A donor in a parabolic wire and a transverse magnetic field

The confinement has ω_x = 0.5 and ω_z = 0.5, and B = 2 lies along z. In effective atomic units and without spin, H = ½(p + A)² + 0.125x² + 0.125z² − 1/r, with A = (0, 2x, 0). Enclose E, the lowest level with even parity under (x, y) → (−x, −y) and odd parity under z → −z, in the 3D continuum.

Bounds, including intermediate ones, are rounded outwards (lower ones down, upper ones up), and each ε up to which W ≥ 0 is proved is rounded down. Gaps and percentages come from the printed numbers.

Expanded, H = H₀ − 1/r with H₀ = ½p² + 2.125x² + 0.125z² + 2x p_y. Its normal modes have Ω⁴ − 4.25Ω² = 0, or Ω = 0 and 2.062; Ω = 0.5 along z, with one quantum of 0.5 for the odd parity. So its spectrum in the sector starts at E₀ ≈ 1.781.

By the diamagnetic inequality in the half-space z > 0, 0.145(p + A)² − 1/r ≥ −0.125/0.29. The rest of H is at least 1.3725, so E ≥ 0.9414. Giving 0.027p² to the attraction puts its level n = 2 at −0.125/0.054. Then H₀ − 0.027p² has Ω⁴ − 4.0205Ω² = 0, or Ω = 0 and 2.0051; Ω = 0.48631 along z, with one quantum of 0.48631 for the odd parity, so it's at least 1.7320. Together, E ≥ −0.5829. From above, the trial function r e^(−λr) with nℓ, m = 2p, 0 has ⟨H⟩ = 0.5λ² − 0.5λ + 3.75/λ², and λ = 1.8 gives E ≤ 1.8775.

To prove E ≥ ε, show that H − ε has no negative eigenvalue. For a share t of the kinetic energy, write H − ε = [t(p² + λ²)/2 − 1/r] + W. The bracket is diagonal in the Sturmians, which are Coulomb functions with the common exponent λ and ⟨1/r⟩ = 1. Its entries are tλn − 1, with n = radial nodes + ℓ + 1, so only the first few are negative. If W ≥ 0, then W ≥ WP(PWP)⁻¹PW for any projector P (Aronszajn), and with P on a few Sturmians that leaves a finite matrix. For one function φ, with w = ⟨s, Wφ⟩ on each Sturmian s, the determinant changes sign, so that one negative eigenvalue is lifted, if ⟨φ, Wφ⟩ + Σw²/(tλn − 1) < 0. Sturmians left out of a table have w = 0.

Take t = 0.053, λ = 7 and ε = 0.43. Then H₀ − 0.0265p² has Ω⁴ − 4.025Ω² = 0, or Ω = 0 and 2.006; Ω = 0.4866 along z, with one quantum of 0.4866 for the odd parity, so it's at least 1.7329. That is at least ε + tλ²/2 = 1.7285, so W ≥ 0. For the single Sturmian φ with nℓ, m = 2p, 0,
  Wφ = [13.258/r − 24.93 + 2.125x² + 0.125z² + 2x p_y]φ.
The table has each operator's element between s and φ at λ = 1. By scaling, w is their sum with the weights −24.93/7 ≈ −3.5614, 2.125/7³ ≈ 0.0061953, 0.125/7³ ≈ 3.6443e-4 and 2/7 ≈ 0.28571, plus 13.258 for s = φ.
s (nℓ, m) | overlap | x² | z² | x p_y | w | tλn − 1 | w²/(tλn − 1)
2p, 0 | 2 | 3 | 9 | 0 | 6.157 | −0.258 | −146.9
3p, 0 | −1 | −9/2 | −27/2 | 0 | 3.529 | 0.113 | 110.2
4p, 0 | 0 | 9√10/10 | 27√10/10 | 0 | 0.02074 | 0.484 | 8.9e-4
4f, 2 | 0 | 2√3 | 0 | √3/2 | 0.2689 | 0.484 | 0.1494
4f, 0 | 0 | −6√10/5 | 12√10/5 | 0 | −0.02074 | 0.484 | 8.9e-4
4f, −2 | 0 | 2√3 | 0 | −√3/2 | −0.2260 | 0.484 | 0.1055
5p, 0 | 0 | −3√5/10 | −9√5/10 | 0 | −0.004889 | 0.855 | 2.8e-5
5f, 2 | 0 | −√6/2 | 0 | 0 | −0.007588 | 0.855 | 6.7e-5
5f, 0 | 0 | 3√5/5 | −6√5/5 | 0 | 0.007334 | 0.855 | 6.3e-5
5f, −2 | 0 | −√6/2 | 0 | 0 | −0.007588 | 0.855 | 6.7e-5
The last column and ⟨φ, Wφ⟩ = 6.157 add up to −30 < 0. That lifts the bracket's only negative entry, so E ≥ 0.43.

Now P takes all Sturmians with n ≤ N. The upper bound is Rayleigh–Ritz's in the same shells, with its own λ, and both are checked in interval arithmetic.
N | functions | λ | t | lower | upper | gap/binding | seconds, given λ
2 | 1 | 7 | 0.053 | 0.43 | 1.88 | 2.3 | 0.01
3 | 2 | 5.5 | 0.055 | 0.89 | 1.75 | 1.4 | 0.01
4 | 6 | 5 | 0.055 | 1.04 | 1.34 | 0.48 | 0.01
6 | 19 | 5 | 0.049 | 1.124 | 1.202 | 0.12 | 0.02
8 | 44 | 5 | 0.0476 | 1.1428 | 1.165 | 0.035 | 0.04
11 | 110 | 5 | 0.0471 | 1.1495 | 1.1544 | 0.0078 | 0.08
15 | 280 | 5 | 0.04695 | 1.15149 | 1.15240 | 0.0014 | 0.8
18 | 489 | 5 | 0.0469 | 1.15213 | 1.15229 | 2.5e-4 | 2
With E₀ ≈ 1.780776, the binding energy obeys 0.62848 ≤ E₀ − E ≤ 0.62865, and relative gaps use its lower end. The earlier lower bounds fall short of the best upper one by 34% (diamagnetic inequality), 276% (shared kinetic energy) and 115% (one-function projection). For a host like InP (mass 0.08, permittivity 12.5) the energy unit is 13.9 meV, so this level lies about 8.74 meV below E₀ at 19.3 T.

Keeping only the lowest angular momenta, at N = 15 and the same λ, with t searched afresh:
max ℓ | its weight in ψ at N = 18 (uncertified) | lower | upper
1 | 0.8227 | 0.82 | 1.71
3 | 0.1499 | 1.123 | 1.28
5 | 0.0230 | 1.1431 | 1.183
7 | 0.0036 | 1.1489 | 1.1593
9 | 6.1e-4 | 1.1504 | 1.1539

At N = 15 and λ = 5, a small t leaves more Sturmians with tλn < 1, and a large t makes W ≥ 0 fail sooner:
t | 1/(tλ) | W ≥ 0 is proved up to ε = | lower
0.005 | 40.0 | 1.7138 | none found
0.01 | 20.0 | 1.6468 | none found
0.03 | 6.67 | 1.3788 | 1.1479
0.04695 | 4.26 | 1.1515 | 1.15149
0.05 | 4.00 | 1.1106 | 1.1106

The best Ritz function's moments (uncertified), with the first trial's in brackets, are ⟨1/r⟩ ≈ 0.698 (0.900), ⟨x²⟩ ≈ 0.355 (0.463), ⟨y²⟩ ≈ 0.536 (0.463), ⟨z²⟩ ≈ 2.24 (1.39) and ⟨L_z⟩ ≈ 0.144 (0).

Other levels, bounded the same way:
sector | level | lower | upper | level − E ≥ | ≤
even m, even in z | 1 | 0.07985 | 0.08013 | −1.07244 | −1.07200
odd m, even in z | 1 | 0.6022 | 0.6036 | −0.5501 | −0.5485
odd m, odd in z | 1 | 1.3092 | 1.3116 | 0.1569 | 0.1595

Varying B:
B | E₀ | binding at least | at most
0.7 | 1.180 | 0.51940 | 0.51945
1.4 | 1.493 | 0.58758 | 0.58790
2 | 1.781 | 0.62848 | 0.62865
2.8 | 2.172 | 0.6672 | 0.6713